The form factor and contact density of a donor with a central-cell attraction, for l = 0

One particle moves in the 3D continuum with H = −½∇² + V, where V = −1/r − exp(−r)/(2r). Its lowest state with angular momentum l = 0 is ψ, with energy E₀. Enclose the form factor F = ⟨sin(qr)/(qr)⟩ at q = 3/2 and the contact density 2π|ψ(0)|², using trial functions that are exp(−κr) times a polynomial of n terms. Bounds are rounded outwards. Widths are taken from the printed bounds; other table entries, intermediate steps and diagnostics use unrounded values.

The bound τ is rounded up, except where it multiplies another number. The table's energies E and the margin after “within” are rounded up too.

The exponential is at most 1, so V ≥ −3/(2r), and the second l = 0 level is at least that Coulomb problem's, β = −9/32.

Take the radial trial function φ = g = exp(−3r/2). Averages over the density g²r² are [rᵏ exp(−μr)] = (27/2)(k + 2)!/(3 + μ)^(k + 3). Hφ = hg, with h = 1/(2r) − 9/8 − exp(−r)/(2r). So E = [h] = 3/4 − 9/8 − 27/64 = −51/64 ≈ −0.79688, and [h²] = 9/8 − 27/16 + 81/64 − 27/16 + 243/256 + 27/40 = 819/1280 ≈ 0.639844, which before rounding leaves the variance σ² ≈ 0.0048340. By Temple and Eckart, φ's angle to ψ has tan θ ≤ τ = σ/(β − E) = 0.069527/0.51562 ≈ 0.135.

Expanding ⟨ψ|A|φ⟩ about either state shows that their means differ by at most τ(Δ + Δ_ψ), where Δ and Δ_ψ are the standard deviations of A in φ and ψ. For A = sin(3r/2)/(3r/2), φ has ⟨A⟩ = 16/25 = 0.64 and ⟨A²⟩ = 1/2, so Δ = 0.3007. The gap limits ψ's spread: Aψ's excited part has the energy ½⟨A′²⟩, so Δ_ψ² ≤ ⟨A′²⟩/(2(β − E)) ≤ 0.7386², as |A′| ≤ 3/4. So ⟨A⟩ ≤ 0.6400 + 0.1348×(0.3007 + 0.7386) < 0.7802, and likewise ⟨A⟩ ≥ 0.499.

Schwinger's identity gives 2π|ψ(0)|² = ⟨V′⟩, so take A = V′ = 1/r² + (1/(2r²) + 1/(2r)) exp(−r), which lies between 0 and 3/(2r²) ≤ 12T by Hardy's inequality. For l = 0, the kinetic energy T obeys T/2 − 3/(2r) ≥ −9/4, so T ≤ 2(H + 9/4). The error δ = φ − ψ cos θ has ‖δ‖² ≤ τ²/(1 + τ²) = 0.0179 and, by Temple, ⟨δ|H − E₀|δ⟩ = E − E₀ ≤ σ²/(β − E) = 0.009375. So ⟨δ|T|δ⟩ ≤ 2(0.00937 + 0.0179×1.453) ≈ 0.071. In φ, ⟨A⟩ = 423/64 ≈ 6.609, and since √⟨A⟩ is a norm, cos θ √⟨A⟩ in ψ is within 0.921 of 2.571. That gives [2.7, 12.5] for 2π|ψ(0)|².

Each row takes the round κ with the least τ, in a range set by a numerical estimate of ⟨r⟩, with round coefficients up to n = 2 and Ritz vectors beyond, all evaluated in exact rationals. The times leave out the search:
n | κ | ms | E | σ | τ | F in φ | in ψ | ⟨V′⟩ in φ | in ψ
1 | 3/2 | 0.3 | −0.796875 | 0.0695 | 0.135 | 0.6400 | [0.499, 0.781] | 6.609 | [2.7, 12.5]
2 | 3/2 | 0.6 | −0.798221 | 0.0548 | 0.106 | 0.6333 | [0.522, 0.744] | 6.434 | [3.2, 10.8]
3 | 8/5 | 2 | −0.800736 | 0.00361 | 0.00696 | 0.6026 | [0.595, 0.610] | 5.972 | [5.74, 6.21]
4 | no smaller τ found | – | – | – | – | – | – | – | –
6 | 5/3 | 6 | −0.800742 | 0.000417 | 0.000803 | 0.6026 | [0.6017, 0.6035] | 5.969 | [5.941, 5.996]
8 | 7/4 | 8 | −0.800742 | 3.36×10⁻⁵ | 6.47×10⁻⁵ | 0.60259 | [0.60252, 0.60267] | 5.9687 | [5.9665, 5.9710]
12 | 7/4 | 18 | −0.800742 | 3.69×10⁻⁷ | 7.11×10⁻⁷ | 0.6025944 | [0.6025936, 0.6025952] | 5.968736 | [5.968712, 5.968761]

The last intervals are 0.00027% and 0.00082% of their middles wide. Finite differences (uncertified) give F = 0.6026 and 2π|ψ(0)|² = 5.969, and the rest of the spectrum from −0.151, so β keeps 80% of the gap. The worked φ's true tan θ is 0.064, against 0.14. For F, the true Δ_ψ is 0.322, against the last row's bound of 0.736. The worked φ's own value at the origin would give 6.750, and its ⟨V′⟩ is 6.609.